Raising a lower bound with batches of operators: three C–O π bonds of Co(CO)₄⁻

Co(CO)₄⁻, tetrahedral at the metal. Bond lengths in Å: C2–O3, C6–O7 1.15. We keep 6 electrons in 6 delocalized RHF/6-31G orbitals, named by their main parts, and freeze the other 78. Filled in the mean field: 1 = π(C2–O3) − π(C6–O7) + π′(C6–O7), 2 = π(C6–O7) + π′(C6–O7), 3 = π(C2–O3) + π(C6–O7) − π′(C6–O7). Empty: 4 = π*(C2–O3) + π*(C6–O7) + π*′(C6–O7), 5 = π*(C6–O7) − π*′(C6–O7), 6 = π*(C2–O3) − π*(C6–O7) − π*′(C6–O7).

Let a_p and b_p remove an up and a down electron from orbital p, and E_pq = a_p†a_q + b_p†b_q. Then H = Σ h_pq E_pq + ½ Σ (pq|rs) (E_pq E_rs − δ_qr E_ps) is defined by these rounded integrals, with h_pq = h_qp and (pq|rs) = (qp|rs) = (rs|pq). Any others are set to zero. That can drop small repulsion integrals, apart from their mean field, which we add to h. With that and the rounding, this H is only a model of the active space. Energies are in millihartree.
h11 = −2035, h22 = −2491, h33 = −2037, h44 = −1315, h55 = −1622, h66 = −1362, h13 = 456, h14 = −20, h15 = −194, h16 = 96, h24 = 202, h25 = −122, h26 = −202, h34 = 96, h35 = 209, h36 = −31, h45 = 18, h46 = 310, h56 = 36
(11|11) = 382, (11|22) = 355, (11|33) = 384, (11|44) = 299, (11|55) = 307, (11|66) = 309, (22|22) = 647, (22|33) = 357, (22|44) = 302, (22|55) = 445, (22|66) = 312, (33|33) = 386, (33|44) = 297, (33|55) = 306, (33|66) = 307, (44|44) = 360, (44|55) = 338, (44|66) = 355, (55|55) = 510, (55|66) = 340, (66|66) = 364
(12|12) = 14, (13|13) = 263, (14|14) = 35, (15|15) = 52, (16|16) = 40, (23|23) = 14, (24|24) = 51, (25|25) = 28, (26|26) = 53, (34|34) = 36, (35|35) = 52, (36|36) = 38, (45|45) = 12, (46|46) = 152, (56|56) = 13
(11|14) = −16, (11|15) = 35, (11|16) = −37, (11|24) = −29, (11|25) = 18, (11|26) = 29, (11|34) = −37, (11|35) = −35, (11|36) = −16, (11|56) = −11, (22|13) = −235, (22|14) = 24, (22|15) = 66, (22|16) = −15, (22|24) = −80, (22|25) = 49, (22|26) = 81, (22|34) = −13, (22|35) = −72, (22|36) = 31, (22|45) = −12, (22|46) = −158, (33|14) = −17, (33|15) = 38, (33|16) = −40, (33|24) = −31, (33|25) = 19, (33|26) = 31, (33|34) = −39, (33|35) = −37, (33|36) = −17, (33|56) = −10, (44|15) = −15, (44|16) = 19, (44|24) = 17, (44|26) = −17, (44|34) = 18, (44|35) = 15, (55|13) = −159, (55|15) = −19, (55|16) = 16, (55|24) = 12, (55|25) = −10, (55|26) = −12, (55|34) = 16, (55|35) = 14, (55|36) = 10, (55|46) = −132, (66|15) = −14, (66|16) = 19, (66|24) = 15, (66|26) = −16, (66|34) = 15, (66|35) = 12
(12|23) = −14, (13|14) = −44, (13|15) = −41, (13|16) = −19, (13|24) = 38, (13|25) = −23, (13|26) = −39, (13|34) = −22, (13|35) = 48, (13|36) = −52, (13|46) = 154, (14|15) = 10, (14|16) = 23, (14|24) = −11, (14|26) = 12, (14|34) = 23, (14|35) = −13, (14|36) = 36, (15|16) = −18, (15|24) = −40, (15|25) = 28, (15|26) = 41, (15|34) = −16, (15|35) = −52, (15|36) = 12, (16|24) = 16, (16|26) = −17, (16|34) = 38, (16|35) = 15, (16|36) = 23, (24|25) = −28, (24|26) = −52, (24|34) = 14, (24|35) = 41, (24|36) = −13, (25|26) = 28, (25|35) = −28, (26|34) = −14, (26|35) = −41, (26|36) = 14, (34|35) = 13, (34|36) = 23, (35|36) = −15

E₀ is the lowest energy of this finite-basis H for 6 electrons with total spin 0. ⟨H⟩ is linear in the moments γ_pq = ⟨E_pq⟩ and Γ(pq|rs) = ⟨E_pq E_rs⟩ − δ_qr γ_ps, the spin-free one- and two-electron reduced density matrices (RDMs). As H is real, we can take the state to be real, with γ_pq = γ_qp and Γ(pq|rs) = Γ(rs|pq) = Γ(qp|sr). Minimizing ⟨H⟩ over all values of the moments that meet a chosen set of necessary conditions is a semidefinite program, and gives a lower bound (the variational 2-RDM method, or bootstrap).

Our operators are the excitations E_pq, the triplet excitations M_pq = √6 b_p†a_q, the singlet pairs S_pq = b_q a_p + b_p a_q, the triplet pairs T_pq = √6 a_q a_p, the hole pairs S† and T†, and c_p = √2 a_p and c†. The square roots only clear fractions. Averaging a state over all directions of its spin leaves γ and Γ unchanged, so we always do so, for trial states too. Then γ and Γ determine the averages of our operators' products.

The N-representability conditions that we impose are:
- Sum rules, two for the number of electrons and one for the total spin: Σ γ_pp = 6, Σ_r Γ(pq|rr) = 5γ_pq and Σ_r Γ(pr|rq) = −γ_pq.
- Box bounds: 0 ≤ γ_pp ≤ 2, 0 ≤ Γ(pp|qq) ≤ 4, and any other γ is within ±1 and Γ within ±2.
- ⟨A†A⟩ ≥ 0 for each single operator A above.
- The square O†O has ⟨O†O⟩ ≥ 0 for every real combination O of the operators in a chosen basis, so that their moment matrix ⟨A†B⟩ is positive semidefinite. It has a block for each type of operator, and the constant 1 counts as type E. Complete blocks give the P (S, T), Q (S†, T†) and G (E, M) conditions.

This H is small enough to diagonalize, so we do that first. To make a trial state, we take the main kets of the exact lowest state, and optimize and round their amplitudes. This trial state, which we don't normalize, gives an upper bound. In its kets, pq creates the singlet pair a_p†b_q† + a_q†b_p†, and pp creates a_p†b_p†.
ψ = 200|11 22 33⟩ − 8|11 22 55⟩ − 8|11 33 44⟩ + 8|11 33 46⟩ − 8|11 33 66⟩ − 8|13 22 55⟩ − 8|22 33 55⟩ − 7|22 33 66⟩ − 6|11 22 44⟩ − 6|11 22 66⟩ − 6|11 24 35⟩ + 6|11 26 35⟩ + 6|13 22 46⟩ + 6|15 24 33⟩ − 6|15 26 33⟩ − 6|22 33 44⟩ + 4|11 22 35⟩ − 4|11 22 46⟩ − 4|11 23 55⟩ + 4|11 33 45⟩ − 4|11 33 55⟩ − 4|11 33 56⟩ + 4|12 33 55⟩ + 4|13 22 44⟩ + 4|13 22 66⟩ − 4|15 22 33⟩ − 4|22 33 46⟩ + 3|11 22 34⟩ + 3|11 24 33⟩ − 3|11 25 33⟩ − 3|11 26 33⟩ − 3|12 33 66⟩ + 3|16 22 33⟩ + 3|22 33 56⟩ − 2|11 22 45⟩ + 2|11 22 56⟩ + 2|11 23 44⟩ − 2|11 23 46⟩ + 2|11 23 66⟩ − 2|11 26 55⟩ + 2|11 35 44⟩ − 2|11 35 46⟩ + 2|11 35 66⟩ + 2|12 33 46⟩ − 2|13 22 45⟩ + 2|13 22 56⟩ − 2|15 33 66⟩ − 2|22 33 45⟩ + 2|24 33 55⟩ + |11 24 55⟩ + |13 24 55⟩ − |13 26 55⟩ − |15 33 44⟩ + |15 33 46⟩
Its energy is U ≈ −7967.170, and its correlation energy, counted from its first ket, is 58. The orbitals hold 1.97, 1.96, 1.97, 0.03, 0.04 and 0.03 electrons. By the gap we mean U minus the lower bound, and by a gain or loss a rise or fall of the lower bound. We also solve with complete blocks beforehand, and use that bound and E₀ to judge our progress and decide when to stop.

We start from 21 operators, and add 25 by a quick search that, after each solve, takes the candidate with the highest estimated gain per operator. That gives this basis:
Block E: all but E11, E12, E21, E23, E32, E33, E41, E45, E52, E54, E56, E64 and E65
Block M: M22, M24, M25, M26, M62, M66
Block S: S11, S22, S26, S44, S55, S66
Block S†: S13†, S22†, S26†, S66†
Block T: T26
Block T†: T26†
Block c: c2, c6
Block c†: c2†, c6†
The bound is then −8355.

For a large molecule, one solve for each operator is too slow, so here we add batches of up to 8. A candidate is an operator or small group that would give its block a negative eigenvalue at the minimizer, and its square is that of the lowest eigenvector. In each round we shortlist up to 80 candidates, by cheap estimates that use ψ. Choices are made before rounding, and ties or very near ties are broken arbitrarily. Gains, losses and computed bounds follow from the rounded gaps, so a very small gain or loss shows as zero. Moments, matrix entries, weights and other diagnostics are each rounded from unrounded values, so they can disagree in the last digits, or show as zero when small. Numbers are computed in floating point unless they are called proved. Proved bounds are rounded outwards, and the windows between them come from the printed numbers, as do percentages. By the minimizer we mean the optimal moments, taken near their analytic centre if they aren't unique.

If a square averages to −v at the minimizer, forcing it up to zero should raise the bound by about kv²/2, where k is its stiffness. A new operator often gains more than that, since it allows other squares too. One extra solve gives the stiffness of every square: 1/k = gᵀ(∇²Φ)⁻¹g, where g is the gradient of that average with respect to the independent moments, and Φ = −μ Σ log det is the interior-point solver's barrier, summed over the blocks and scalar inequalities, at the central path's point with μ = gap/200.

Candidates can overlap, if they push the minimizer the same way. With C_ij = g_iᵀ(∇²Φ)⁻¹g_j, the overlap of two is C_ij/√(C_ii C_jj), and a batch's joint estimate is the maximum of w·v − wᵀCw/2 over weights w ≥ 0. We fill batches in several ways: by violation per operator, by estimate per operator, by whatever adds most to the joint estimate per operator, and by estimate within each of the two most promising blocks, if that gives a full batch that is new. To offset the factors √6, we divide the violations in blocks M, T and T† by 3 before comparing them. We then solve again for each batch and keep the best. The gains of single candidates and pairs are shown only for comparison, and the pairs are mostly those with the lowest and highest overlaps.

The dual solution is a certificate: it writes ⟨H⟩ as the bound plus nonnegative terms, such as weighted squares. A term's slack is its value in ψ, so the slacks add up to the gap and show where the bound, or ψ, falls short. In a tight certificate, an operator's square can therefore have a large weight only if the operator nearly annihilates ψ. A certificate's split into squares isn't unique, so squares that we quote in different places can come from different splits.

Round 1. The gap is 388.
Slack in each block or other part of the certificate, leaving out any that rounds to zero: box bounds 221, single operators 10, E 134, M 3, S 20.
The off-diagonal moments that lower the minimizer's energy most, relative to ψ, are γ13 = −0.36 (0.01 in ψ; coefficient 912 in ⟨H⟩, counting every term with this moment), Γ(22|46) = 0.72 (0.01 in ψ; coefficient −316 in ⟨H⟩) and Γ(16|33) = 2 (0.05 in ψ; coefficient −80 in ⟨H⟩).
The candidates in any of the batches:
add | lowest eigenvector of the enlarged matrix | eigenvalue −v | eigenvector's square in ψ | k | kv²/2 | gain
E11 | 0.6 E11 − 0.2 E22 − 0.2 E25 + 0.2 E14 + … | −6.4 | 0.87 | 3.9 | 80 | 77
E33 | 0.6 E33 + 0.2 E25 − 0.2 E24 − 0.2 E35 + … | −6.5 | 0.81 | 4.0 | 85 | 77
E56 | 0.7 E56 + 0.5 E55 + 0.3 E44 + 0.3 E66 + … | −4.4 | 0.23 | 11 | 106 | 124
E65 | 0.7 E65 + 0.5 E66 + 0.3 E44 + 0.3 E55 + … | −4.4 | 0.22 | 10 | 97 | 128
M13 | 0.7 M13 + 0.7 M22 − 0.03 M26 + … | −2.3 | 0.06 | 15 | 40 | 24
S16 | 0.7 S16 + 0.5 S11 + 0.3 S26 + 0.3 S22 + … | −3.3 | 1.4 | 1.0 | 5 | 10
S56 | 0.7 S56 + 0.5 S55 + 0.5 S66 + 0.05 S22 + … | −5.6 | 0.02 | 13 | 204 | 82
S11† | 0.7 S11† + 0.7 S22† + 0.05 S13† + 0.04 S26† + … | −3.1 | 0.03 | 5.3 | 25 | 10
S14† | 0.7 S14† + 0.7 S13† − 0.05 S22† + 0.03 S26† + … | −1.7 | 0.02 | 6.1 | 9 | 6
S15† | 0.7 S13† + 0.7 S15† + 0.08 S26† − 0.05 S22† + … | −1.6 | 0.03 | 5.2 | 7 | 6
S16† | 0.7 S16† + 0.7 S13† + 0.1 S26† + 0.04 S66† + … | −1.9 | 0.02 | 3.1 | 6 | 4
S33† | 0.7 S33† + 0.7 S22† + 0.04 S13† + 0.04 S66† + … | −4.0 | 0.02 | 20 | 160 | 28
S34† | 0.7 S34† − 0.7 S13† + 0.05 S22† − 0.04 S26† + … | −1.8 | 0.02 | 3.2 | 5 | 4
S35† | 0.7 S35† + 0.7 S13† − 0.05 S22† + 0.03 S66† + … | −1.7 | 0.02 | 8.9 | 13 | 10
S36† | 0.7 S36† − 0.7 S13† − 0.1 S26† − 0.04 S66† + … | −2.0 | 0.02 | 8.1 | 16 | 11
T25 | 0.7 T25 + 0.7 T26 | −3.0 | 0.03 | 19 | 86 | 48
T45, T46 | 0.7 T46 + 0.7 T45 + … | −3.9 | 0.01 | 50 | 380 | 80
Some pairs of them:
one | other | overlap | gain from both
E11 | E33 | 0.93 | 77
E11 | T45, T46 | 0.01 | 156
E56 | E65 | 0.92 | 130
M13 | S56 | −0.08 | 106
The batches:
filled by | candidates | sum of estimates | joint estimate | gain
most violated | E33; E11; S56; E65; E56; S33†; S16; S11† | 762 | 468 | 264
highest estimates | S56; T45, T46; S33†; E56; E65; T25; E33 | 1118 | 714 | 244
best joint estimate | S56; S33†; T45, T46; E11; M13; T25; S11† | 975 | 813 | 258
block S† only | S33†; S11†; S36†; S35†; S14†; S15†; S16†; S34† | 241 | 245 | 229
We keep E11, E33, E56, E65, S16, S56, S11† and S33†. The new certificate has E33 in the square of E33 − 0.72 E16 + 0.62 E11 − 4.01 + …, with weight 68.

Round 2. The gap is 124.4.
Terms with most slack, taking at most one from each block: the square of E25 + 0.89 E14 + 0.7 E26 − 2.43 + … with weight 58 has 43.
The candidates in any of the batches:
add | eigenvector | −v | in ψ | k | kv²/2 | gain
E12 | 0.7 E12 + 0.4 E55 + 0.4 E44 − 0.2 E22 + … | −2.4 | 0.17 | 0.91 | 2.6 | 3.4
E12, E32 | 0.6 E12 − 0.5 E32 + 0.4 E55 + 0.4 E44 + … | −3.7 | 0.25 | 1.0 | 6.8 | 19.6
E21 | 0.7 E21 + 0.4 E55 + 0.4 E44 + 0.3 E31 + … | −2.7 | 0.19 | 0.87 | 3.2 | 4.1
E23 | 0.7 E23 − 0.4 E13 − 0.3 E44 − 0.3 E55 + … | −2.8 | 0.15 | 1.0 | 3.9 | 7.2
E32 | 0.7 E32 − 0.3 E44 − 0.3 E55 − 0.3 E66 + … | −2.3 | 0.14 | 1.0 | 2.6 | 6.3
E45 | 0.7 E45 − 0.5 E65 + 0.4 E44 + 0.2 E22 + … | −0.93 | 0.053 | 1.6 | 0.7 | 6.1
E52 | 0.4 E52 + 0.4 E25 + 0.3 E15 − 0.3 E35 + … | −0.53 | 0.59 | 35 | 4.9 | 30.1
E54 | 0.7 E54 − 0.5 E56 + 0.3 E55 + 0.2 E22 + … | −1.1 | 0.05 | 1.8 | 1.1 | 8.3
E64 | 0.7 E64 + 0.5 E65 + 0.3 E46 + 0.2 E44 + … | −0.41 | 0.060 | 15 | 1.3 | 7.5
M13 | 0.7 M22 + 0.7 M13 − 0.05 M26 + 0.04 M24 + … | −0.94 | 0.065 | 5.1 | 2.3 | 5.7
M52 | 0.6 M24 − 0.6 M25 − 0.4 M26 + 0.2 M52 + … | −0.34 | 0.36 | 46 | 2.7 | 7.0
S13 | 0.8 S55 − 0.4 S44 − 0.4 S56 − 0.3 S13 + … | −0.13 | 0.093 | 140 | 1.2 | 3.1
S36 | 0.7 S36 − 0.7 S26 + 0.05 S66 + 0.04 S44 + … | −1.2 | 0.03 | 0.64 | 0.5 | 0.2
S45 | 0.7 S45 − 0.5 S56 + 0.3 S44 + 0.3 S55 + … | −1.1 | 0.06 | 2.4 | 1.5 | 6.8
S12† | 0.7 S12† − 0.5 S22† − 0.4 S11† + 0.3 S13† + … | −2.4 | 0.01 | 0.42 | 1.2 | 1.1
S16† | 0.7 S26† − 0.7 S16† + 0.1 S11† + 0.07 S13† + … | −0.82 | 0.035 | 13 | 4.4 | 6.5
S23† | 0.7 S23† + 0.5 S22† + 0.5 S33† − 0.2 S13† + … | −2.8 | 0.02 | 0.37 | 1.5 | 1.9
S46† | 0.7 S13† − 0.6 S22† + 0.4 S46† − 0.1 S33† + … | −0.32 | 0.18 | 120 | 6.1 | 9.2
T24 | 0.7 T24 − 0.7 T26 | −0.51 | 0.013 | 35 | 4.6 | 3.2
T16† | 0.7 T26† − 0.7 T16† | −2.9 | 0.05 | 2.0 | 8.4 | 4.1
c1† | 0.7 c2† − 0.7 c1† + … | −0.86 | 0.032 | 21 | 7.8 | 3.6
c3† | 0.7 c2† + 0.7 c3† − 0.03 c6† | −0.87 | 0.034 | 33 | 12 | 6.8
Some pairs of them:
one | other | overlap | gain from both
M13 | S16† | 0.02 | 10.0
S12† | S23† | −0.53 | 12.4
S16† | T16† | 0.86 | 7.2
T16† | c1† | 0.94 | 4.1
The batches:
filled by | candidates | sum of estimates | joint estimate | gain
most violated | S23†; E23; E21; S12†; E12; E32; S36; S45 | 17.0 | 16 | 25.4
highest estimates | c3†; T16†; c1†; S46†; E52; T24; S16†; E23 | 52.1 | 34 | 45.1
best joint estimate | c3†; T24; S46†; T16†; S13; S45; M13; M52 | 38.8 | 41 | 39.6
block E only | E52; E23; E12, E32; E21; E64; E54; E45 | 21.9 | 18 | 47.8
We keep E12, E21, E23, E32, E45, E52, E54 and E64.

Round 3. The gap is 76.6.
Terms with most slack: the square of E14 − 0.42 E31 + 0.41 E36 + 0.38 E34 + … with weight 145 has 25.
Off the diagonal, the energy is lowered most by Γ(14|36) = −0.30 (−0.06 in ψ; coefficient 72 in ⟨H⟩), Γ(15|35) = 0.23 (0.08 in ψ; coefficient −104 in ⟨H⟩), Γ(24|26) = 0.23 (0.07 in ψ; coefficient −104 in ⟨H⟩) and Γ(16|34) = −0.20 (−0.06 in ψ; coefficient 76 in ⟨H⟩).
The candidates in any of the batches:
add | eigenvector | −v | in ψ | k | kv²/2 | gain
E41 | 0.6 E36 + 0.4 E16 + 0.4 E14 + 0.2 E41 + … | −0.10 | 0.11 | 1300 | 6.5 | 13.3
M15, M35 | 0.6 M35 − 0.5 M15 + 0.4 M24 − 0.4 M26 + … | −0.25 | 0.10 | 120 | 3.8 | 9.0
S12 | 0.6 S55 + 0.6 S56 − 0.4 S44 + 0.2 S12 + … | −0.11 | 0.095 | 180 | 1.1 | 3.6
S13 | 0.7 S55 − 0.6 S44 − 0.3 S13 − 0.2 S66 + … | −0.19 | 0.10 | 120 | 2.2 | 4.2
S13, S46 | 0.7 S46 + 0.4 S44 − 0.4 S55 + 0.3 S13 + … | −0.36 | 0.16 | 110 | 7.1 | 19.6
S23 | 0.6 S55 + 0.6 S56 − 0.4 S66 − 0.2 S23 + … | −0.11 | 0.080 | 170 | 1.0 | 3.0
S33 | 0.7 S55 + 0.4 S44 + 0.4 S66 + 0.2 S33 + … | −0.092 | 0.049 | 200 | 0.8 | 2.8
S34 | 0.6 S44 + 0.6 S34 − 0.5 S16 − 0.2 S55 + … | −0.044 | 0.033 | 300 | 0.3 | 1.1
S35 | 0.8 S55 + 0.5 S35 + 0.3 S56 − 0.1 S16 + … | −0.040 | 0.018 | 450 | 0.4 | 1.2
S45 | 0.8 S45 + 0.5 S44 + 0.3 S55 − 0.2 S56 + … | −0.073 | 0.036 | 200 | 0.5 | 1.7
S46 | 0.9 S46 + 0.4 S44 + 0.1 S11 − 0.09 S22 + … | −0.12 | 0.082 | 230 | 1.7 | 3.8
S12† | 0.8 S12† − 0.3 S33† − 0.3 S11† − 0.3 S13† + … | −0.046 | 0.022 | 170 | 0.2 | 0.8
S15† | 0.7 S13† − 0.5 S11† − 0.4 S15† − 0.06 S22† + … | −0.023 | 0.015 | 810 | 0.2 | 1.1
S16† | 0.7 S11† − 0.5 S16† + 0.3 S13† − 0.3 S26† + … | −0.039 | 0.018 | 370 | 0.3 | 1.2
S36† | 0.7 S33† − 0.6 S36† + 0.4 S13† + 0.1 S11† + … | −0.037 | 0.022 | 340 | 0.2 | 1.3
S44† | 0.7 S11† + 0.6 S13† + 0.4 S33† + 0.2 S44† + … | −0.10 | 0.068 | 410 | 2.1 | 4.1
S45† | 0.6 S11† − 0.6 S13† − 0.4 S22† + 0.2 S45† + … | −0.045 | 0.050 | 200 | 0.2 | 0.9
S46† | 0.6 S13† + 0.5 S11† − 0.4 S22† + 0.4 S46† + … | −0.29 | 0.14 | 140 | 5.9 | 10.7
S55† | 0.7 S13† − 0.7 S33† − 0.2 S11† − 0.2 S55† + … | −0.12 | 0.052 | 210 | 1.5 | 4.1
T24†, T25† | 0.7 T26† − 0.6 T24† + 0.4 T25† | −0.053 | 0.0029 | 500 | 0.7 | 2.0
Some pairs of them:
one | other | overlap | gain from both
S13 | S46† | −0.13 | 14.7
S33 | S55† | 0.52 | 6.1
S35 | S55† | −0.22 | 5.1
S46 | S46† | 0.59 | 12.2
The batches:
filled by | candidates | sum of estimates | joint estimate | gain
most violated | S46†; S13; S46; S55†; S12; S23; S44†; E41 | 22.0 | 16 | 39.2
highest estimates | E41; S46†; S13, S46; S44†; M15, M35; S55† | 26.9 | 17 | 40.0
best joint estimate | E41; S46†; S13; S33; M15, M35; T24†, T25† | 19.9 | 18 | 38.0
block S† only | S46†; S44†; S55†; S16†; S36†; S15†; S45†; S12† | 10.6 | 12 | 34.1
block S only | S13, S46; S12; S23; S33; S45; S35; S34 | 11.2 | 12 | 44.6
We keep S12, S13, S23, S33, S34, S35, S45 and S46.

Round 4. The gap is 32.0.
Slack by part: single operators 0.7, E 21.0, M 1.1, S 9.1, S† 0.1.
Terms with most slack: the square of E31 − 0.9 E15 − 0.89 E22 + 2.28 + … with weight 67 has 7; the square of S46 + 0.77 S44 + 0.41 S66 + 0.35 S34 + … with weight 76 has 4.2.
Off the diagonal, the energy is lowered most by γ13 = 0.000 (0.008 in ψ; coefficient 912 in ⟨H⟩), Γ(14|36) = −0.16 (−0.06 in ψ; coefficient 72 in ⟨H⟩), Γ(15|35) = 0.13 (0.08 in ψ; coefficient −104 in ⟨H⟩) and Γ(14|14) = −0.20 (−0.06 in ψ; coefficient 35 in ⟨H⟩).
The candidates in any of the batches:
add | eigenvector | −v | in ψ | k | kv²/2 | gain
E41 | 0.6 E14 + 0.5 E36 + 0.3 E34 + 0.1 E41 + … | −0.044 | 0.034 | 2900 | 2.8 | 5.3
M42 | 0.6 M26 − 0.6 M24 + 0.4 M25 + 0.09 M42 + … | −0.038 | 0.018 | 1300 | 0.9 | 1.7
M44 | 0.7 M44 + 0.5 M66 − 0.4 M24 + 0.3 M26 + … | −0.049 | 0.019 | 460 | 0.6 | 1.5
M55 | 0.7 M55 − 0.4 M22 + 0.3 M26 + 0.3 M25 + … | −0.051 | 0.037 | 340 | 0.4 | 1.1
S14 | 0.7 S14 + 0.5 S46 − 0.3 S45 + 0.2 S66 + … | −0.053 | 0.015 | 640 | 0.9 | 2.9
S15 | 0.7 S15 − 0.6 S55 + 0.3 S56 + 0.2 S16 + … | −0.060 | 0.021 | 600 | 1.1 | 2.6
S24 | 0.6 S24 + 0.6 S44 − 0.3 S34 − 0.2 S46 + … | −0.036 | 0.021 | 390 | 0.3 | 1.0
S25 | 0.7 S25 − 0.4 S34 + 0.4 S35 − 0.3 S16 + … | −0.081 | 0.011 | 330 | 1.1 | 3.5
S36 | 0.7 S36 + 0.6 S46 + 0.2 S56 + 0.2 S66 + … | −0.034 | 0.013 | 1200 | 0.7 | 1.7
S46† | 0.7 S13† − 0.7 S22† − 0.2 S26† + 0.2 S46† + … | −0.036 | 0.017 | 300 | 0.2 | 0.2
S55† | 0.6 S13† − 0.6 S22† − 0.5 S33† − 0.1 S55† + … | −0.043 | 0.022 | 380 | 0.4 | 0.4
T24, T25 | 0.6 T26 − 0.6 T24 + 0.5 T25 | −0.037 | 0.0032 | 950 | 0.7 | 1.4
Some pairs of them:
one | other | overlap | gain from both
E41 | M42 | −0.16 | 7.6
M44 | S24 | 0.52 | 2.0
M55 | S25 | 0.45 | 3.6
S36 | T24, T25 | 0.03 | 2.7
The batches:
filled by | candidates | sum of estimates | joint estimate | gain
most violated | S25; S15; S14; E41; S55†; S24; S46†; S36 | 7.5 | 6.1 | 15.6
highest estimates | E41; S15; S25; M42; S14; S36; M44; M55 | 8.5 | 6.8 | 14.7
best joint estimate | E41; M42; S36; S25; S15; T24, T25; S55† | 7.7 | 7.7 | 14.4
We keep E41, S14, S15, S24, S25, S36, S46† and S55†.

Round 5. The gap is 16.42.
Slack by part: E 9.9, S 6.3, S† 0.2.
Terms with most slack: the square of E13 − E22 + 0.99 E31 + 1.93 + … with weight 93 has 3.3; the square of S46 + 0.53 S44 + 0.51 S66 + 0.3 S36 + … with weight 99 has 1.8.
Off the diagonal, the energy is lowered most by Γ(13|22) = 0.022 (0.007 in ψ; coefficient −470 in ⟨H⟩), γ13 = 0.003 (0.008 in ψ; coefficient 912 in ⟨H⟩), Γ(46|55) = 0.005 (−0.010 in ψ; coefficient −264 in ⟨H⟩) and Γ(16|34) = −0.11 (−0.06 in ψ; coefficient 76 in ⟨H⟩).
The candidates in any of the batches:
add | eigenvector | −v | in ψ | k | kv²/2 | gain
M13, M31 | 0.7 M31 + 0.6 M13 − 0.3 M22 + 0.2 M66 + … | −0.041 | 0.031 | 180 | 0.15 | 0.30
M44 | 0.6 M66 + 0.6 M44 + 0.4 M22 − 0.2 M25 + … | −0.0093 | 0.0066 | 2500 | 0.11 | 0.23
M46, M64 | 0.6 M64 + 0.6 M46 − 0.4 M22 + 0.2 M66 + … | −0.10 | 0.009 | 640 | 3.2 | 3.96
S34† | 0.6 S34† − 0.5 S33† − 0.5 S11† − 0.3 S22† + … | −0.0041 | 0.016 | 1100 | 0.01 | 0.02
S44† | 0.6 S11† + 0.6 S33† + 0.4 S22† + 0.09 S44† + … | −0.026 | 0.016 | 1700 | 0.57 | 0.37
T14, T16, T34, T36 | 0.5 T14 + 0.5 T36 + 0.5 T16 + 0.5 T34 + … | −0.049 | 0.0009 | 2700 | 3.2 | 3.96
T24, T25 | 0.6 T24 − 0.6 T26 − 0.4 T25 | −0.024 | 0.0019 | 1800 | 0.52 | 0.97
Some pairs of them:
one | other | overlap | gain from both
M13, M31 | S44† | −0.23 | 1.12
M44 | T24, T25 | 0.13 | 1.03
M46, M64 | T14, T16, T34, T36 | 0.61 | 4.52
M46, M64 | T24, T25 | 0.46 | 3.98
The batches:
filled by | candidates | sum of estimates | joint estimate | gain
most violated | S44†; M46, M64; M13, M31; S34†; T24, T25 | 4.45 | 3.3 | 5.67
highest estimates | M46, M64; T14, T16, T34, T36; S44†; M44 | 7.08 | 4.3 | 5.44
best joint estimate | M46, M64; S44†; T14, T16, T34, T36; M44 | 7.08 | 4.3 | 5.44
We keep M13, M31, M46, M64, S34†, S44†, T24 and T25. Since M46 takes an electron from the nearly empty orbital 6, it nearly annihilates ψ, and its square averages to only 0.061 there. The new certificate has M46 in the square of M64 + 0.9 M46 + 0.4 M31 − 0.14 M26 + …, with weight 28, and its cross terms with M46 supply 14 of the coefficient 30 of Γ(24|66) in ⟨H⟩.

Round 6. The gap is 10.75.
Terms with most slack: the square of E22 − 0.77 E13 − 0.77 E31 − 2.84 + … with weight 112 has 1.9; the square of M64 + 0.9 M46 + 0.41 M31 + 0.38 M13 + … with weight 28 has 0.8; the square of S56 + 0.91 S15 + 0.9 S35 + 0.86 S45 + … with weight 12 has 0.8.
Off the diagonal, the energy is lowered most by Γ(13|22) = 0.018 (0.007 in ψ; coefficient −470 in ⟨H⟩), Γ(46|55) = 0.001 (−0.010 in ψ; coefficient −264 in ⟨H⟩), Γ(15|35) = 0.101 (0.076 in ψ; coefficient −104 in ⟨H⟩) and Γ(13|31) = −1.943 (−1.933 in ψ; coefficient 263 in ⟨H⟩).
The candidates in any of the batches:
add | eigenvector | −v | in ψ | k | kv²/2 | gain
M11 | 0.5 M31 + 0.5 M11 + 0.4 M13 + 0.3 M64 + … | −0.023 | 0.023 | 640 | 0.17 | 0.32
M11, M33 | 0.5 M11 + 0.5 M31 + 0.4 M13 + 0.4 M33 + … | −0.035 | 0.0082 | 1500 | 0.92 | 1.49
M34 | 0.5 M24 + 0.5 M34 + 0.4 M13 + 0.4 M22 + … | −0.014 | 0.026 | 200 | 0.02 | 0.01
M36 | 0.5 M31 + 0.5 M22 + 0.4 M36 + 0.4 M13 + … | −0.013 | 0.022 | 220 | 0.02 | 0.02
M44 | 0.5 M46 + 0.5 M64 + 0.5 M44 + 0.4 M66 + … | −0.016 | 0.0041 | 2000 | 0.26 | 0.56
M55 | 0.6 M55 − 0.4 M31 − 0.4 M13 − 0.3 M64 + … | −0.067 | 0.010 | 1200 | 2.7 | 4.54
M61 | 0.6 M64 + 0.6 M46 + 0.3 M31 − 0.018 M61 + … | −0.0013 | 0.012 | 18000 | 0.02 | 0.05
M65 | 0.5 M13 + 0.5 M22 + 0.4 M31 + 0.3 M65 + … | −0.0084 | 0.027 | 390 | 0.01 | 0.02
S12† | 0.6 S12† − 0.6 S22† + 0.4 S11† + 0.3 S33† + … | −0.017 | 0.0053 | 180 | 0.03 | 0.02
S14† | 0.6 S14† − 0.6 S22† − 0.3 S13† − 0.2 S33† + … | −0.0057 | 0.011 | 370 | 0.01 | 0.02
S23† | 0.7 S23† + 0.5 S22† − 0.4 S13† + 0.2 S33† + … | −0.010 | 0.0050 | 290 | 0.01 | 0.01
S45† | 0.8 S22† + 0.4 S13† − 0.3 S11† − 0.07 S45† + … | −0.010 | 0.010 | 710 | 0.04 | 0.04
S45†, S56† | 0.8 S22† − 0.4 S11† + 0.4 S13† − 0.3 S33† + … | −0.021 | 0.0062 | 650 | 0.14 | 0.11
S56† | 0.7 S22† − 0.5 S11† − 0.4 S33† + 0.08 S56† + … | −0.011 | 0.010 | 690 | 0.04 | 0.03
T12 | 0.6 T26 − 0.6 T24 + 0.5 T25 − 0.006 T12 | −0.00021 | 0.0027 | 5300 | <0.01 | 0.00
T14, T36 | 0.6 T25 − 0.6 T14 − 0.5 T36 + 0.2 T26 + … | −0.0051 | 0.0025 | 970 | 0.01 | 0.01
T15, T35 | 0.6 T35 − 0.6 T15 − 0.5 T25 − 0.2 T26 + … | −0.020 | 0.0016 | 2200 | 0.44 | 0.52
T16 | 0.6 T26 − 0.6 T24 + 0.5 T25 + 0.2 T16 | −0.0014 | 0.0040 | 2700 | <0.01 | 0.01
T34 | 0.6 T26 − 0.6 T24 + 0.5 T25 + 0.1 T34 | −0.00067 | 0.0027 | 3800 | <0.01 | 0.00
T45 | 0.6 T26 − 0.6 T24 + 0.5 T25 + 0.2 T45 | −0.00090 | 0.0028 | 3900 | <0.01 | 0.01
Some pairs of them:
one | other | overlap | gain from both
M65 | S45†, S56† | −0.27 | 0.15
T12 | T15, T35 | 0.12 | 0.52
T12 | T34 | 0.84 | 0.01
T12 | T45 | 0.83 | 0.01
The batches:
filled by | candidates | sum of estimates | joint estimate | gain
most violated | M55; S12†; S56†; S45†; S23†; M11; S14†; M44 | 3.26 | 3.1 | 5.59
highest estimates | M55; M11, M33; M44; T15, T35; S45†, S56† | 4.46 | 3.4 | 4.74
best joint estimate | M55; S45†, S56†; M44; T15, T35; S23†; S12† | 3.58 | 3.4 | 5.60
block M only | M55; M11, M33; M44; M34; M36; M61; M65 | 3.95 | 2.9 | 4.63
block T only | T15, T35; T14, T36; T16; T45; T34; T12 | 0.45 | 0.46 | 1.43
We keep M44, M55, S12†, S23†, S45†, S56†, T15 and T35. The new certificate has M55 in the square of M55 − 0.97 M64 − 0.92 M46 − 0.78 M13 + …, with weight 25.

Round 7. The gap is 5.15.
Off the diagonal, the energy is lowered most by Γ(13|22) = 0.012 (0.007 in ψ; coefficient −470 in ⟨H⟩), Γ(13|64) = −0.022 (−0.015 in ψ; coefficient 308 in ⟨H⟩) and Γ(15|35) = 0.094 (0.076 in ψ; coefficient −104 in ⟨H⟩).
The candidates in any of the batches:
add | eigenvector | −v | in ψ | k | kv²/2 | gain
M15 | 0.5 M55 + 0.4 M22 − 0.4 M46 + 0.3 M15 + … | −0.0031 | 0.0047 | 3300 | 0.02 | 0.07
M16 | 0.5 M16 − 0.5 M66 − 0.5 M44 + 0.4 M24 + … | −0.0050 | 0.0090 | 510 | 0.01 | 0.01
M34 | 0.6 M34 − 0.4 M44 − 0.4 M66 − 0.4 M26 + … | −0.0067 | 0.0090 | 400 | 0.01 | 0.01
M35 | 0.5 M55 − 0.4 M64 − 0.4 M13 − 0.2 M35 + … | −0.0017 | 0.0041 | 5100 | 0.01 | 0.03
M45, M54, M56, M65 | 0.4 M13 + 0.4 M31 − 0.3 M55 + 0.3 M22 + … | −0.011 | 0.0047 | 1100 | 0.07 | 0.15
S14† | 0.8 S13† − 0.4 S14† + 0.3 S22† − 0.3 S11† + … | −0.0016 | 0.0044 | 1700 | <0.01 | 0.01
S15† | 0.9 S13† − 0.3 S15† − 0.2 S12† − 0.2 S11† + … | −0.0029 | 0.0027 | 3300 | 0.01 | 0.08
S16† | 0.6 S12† − 0.6 S23† + 0.4 S16† + 0.3 S13† + … | −0.0033 | 0.0017 | 3000 | 0.02 | 0.05
S24† | 0.9 S22† − 0.3 S24† + 0.1 S23† + 0.1 S26† + … | −0.0054 | 0.0030 | 4700 | 0.07 | 0.15
S25† | 0.7 S22† − 0.4 S23† + 0.4 S12† + 0.3 S25† + … | −0.0013 | 0.0031 | 4800 | <0.01 | 0.03
S35† | 0.9 S13† + 0.3 S35† + 0.2 S23† − 0.2 S12† + … | −0.0033 | 0.0029 | 2100 | 0.01 | 0.09
S36† | 0.5 S13† − 0.5 S36† − 0.5 S23† + 0.4 S12† + … | −0.0051 | 0.0050 | 2300 | 0.03 | 0.09
T34 | 0.5 T35 − 0.5 T25 − 0.5 T15 + 0.07 T34 + … | −0.00021 | 0.0014 | 6900 | <0.01 | 0.00
T45, T46 | 0.8 T46 + 0.5 T45 + 0.2 T26 − 0.2 T24 + … | −0.0064 | 0.0028 | 1100 | 0.02 | 0.05
Some pairs of them:
one | other | overlap | gain from both
M16 | M34 | 0.64 | 0.01
M35 | T45, T46 | 0.03 | 0.08
M45, M54, M56, M65 | T34 | −0.30 | 0.15
S15† | S35† | 0.70 | 0.19
The batches:
filled by | candidates | sum of estimates | joint estimate | gain
most violated | S24†; S36†; S35†; S16†; S15†; M34; M16; S14† | 0.16 | 0.13 | 0.71
highest estimates | S24†; S36†; S16†; M15; M45, M54, M56, M65 | 0.21 | 0.16 | 0.43
best joint estimate | S24†; S36†; S16†; S35†; T45, T46; S25†; T34 | 0.15 | 0.16 | 0.51
block M only | M15; M45, M54, M56, M65; M34; M35; M16 | 0.12 | 0.09 | 0.25
We keep M16, M34, S14†, S15†, S16†, S24†, S35† and S36†. Since M16 puts an electron into the nearly full orbital 1, it nearly annihilates ψ, and its square averages to only 0.026 there. The new certificate has M16 in the square of M24 + 0.68 M26 − 0.45 M22 + 0.26 M16 + …, with weight 2.0.

With 56 operators added, the bound is −7971.61 and the gap is 4.44. We stop here, because none of the batches that we try next would close even a twentieth of the gap.

To judge what completing one block would gain, we can add up kv²/2 over the negative eigenvectors that it would have at the last minimizer:
block | lowest eigenvalue | Σ kv²/2 | gain
M | −0.035 | 0.15 | 1.02
S† | −0.0074 | 0.02 | 0.07
T | −0.0094 | 0.07 | 0.16
T† | −0.0048 | 0.04 | 0.15
Completing every block, which gives all of P, Q and G, would leave a gap of 3.34. Adding the T1 and T2 conditions as well, ⟨O†O + OO†⟩ ≥ 0 for every cubic O, would leave 2.389.

Call an orbital full if it holds over 1.5 electrons in ψ, empty if under 0.5, and otherwise half-full. This is what the bound loses when a whole class of operators is taken out of the basis, leaving aside the constant and any linear operators:
block | takes electrons from | puts them into | operators | loss
E | full | full | 9 | 2298
E | empty | full | 9 | 942
E | full | empty | 9 | 711
E | empty | empty | 9 | 601
M | full | full | 3 | 2.25
M | empty | full | 5 | 0.14
M | empty | empty | 5 | 5.78
M | full | empty | 1 | 0.02
S | full, full | – | 6 | 1.52
S | empty, full | – | 9 | 2.62
S | empty, empty | – | 6 | 1.96
S† | – | full, full | 6 | 4.00
S† | – | empty, full | 8 | 0.76
S† | – | empty, empty | 6 | 3.64
T | empty, full | – | 5 | 0.04
T† | – | empty, full | 1 | 0.00

The sum-of-squares certificate for the conditions that we chose, rounded to rational numbers and verified in exact arithmetic, proves E₀ ≥ −7971.61. These are some of its main squares:
weight | operator | slack
184 | S13† − 0.18 S36† − 0.17 S14† + 0.13 S33† + … | 0.21
140 | E22 − 0.75 E13 − 0.73 E31 − 2.43 + … | 0.63
92 | E16 + 0.91 E34 + 0.38 E14 + 0.38 + … | 0.38
78 | E24 − 0.8 E26 + 0.44 E55 + 0.26 + … | 0.50
66 | E15 − 0.98 E35 + 0.42 E64 − 0.77 + … | 0.36
20 | M64 + 0.96 M46 + 0.96 M13 + 0.96 M31 + … | 0.20

With the trial state, we have proved −7971.61 ≤ E₀ ≤ −7967.17, a window of 4.44, or 7.7% of ψ's correlation energy. Our earlier diagonalization gave E₀ ≈ −7969.53, so the lower bound is off by 2.08 and the upper by 2.36.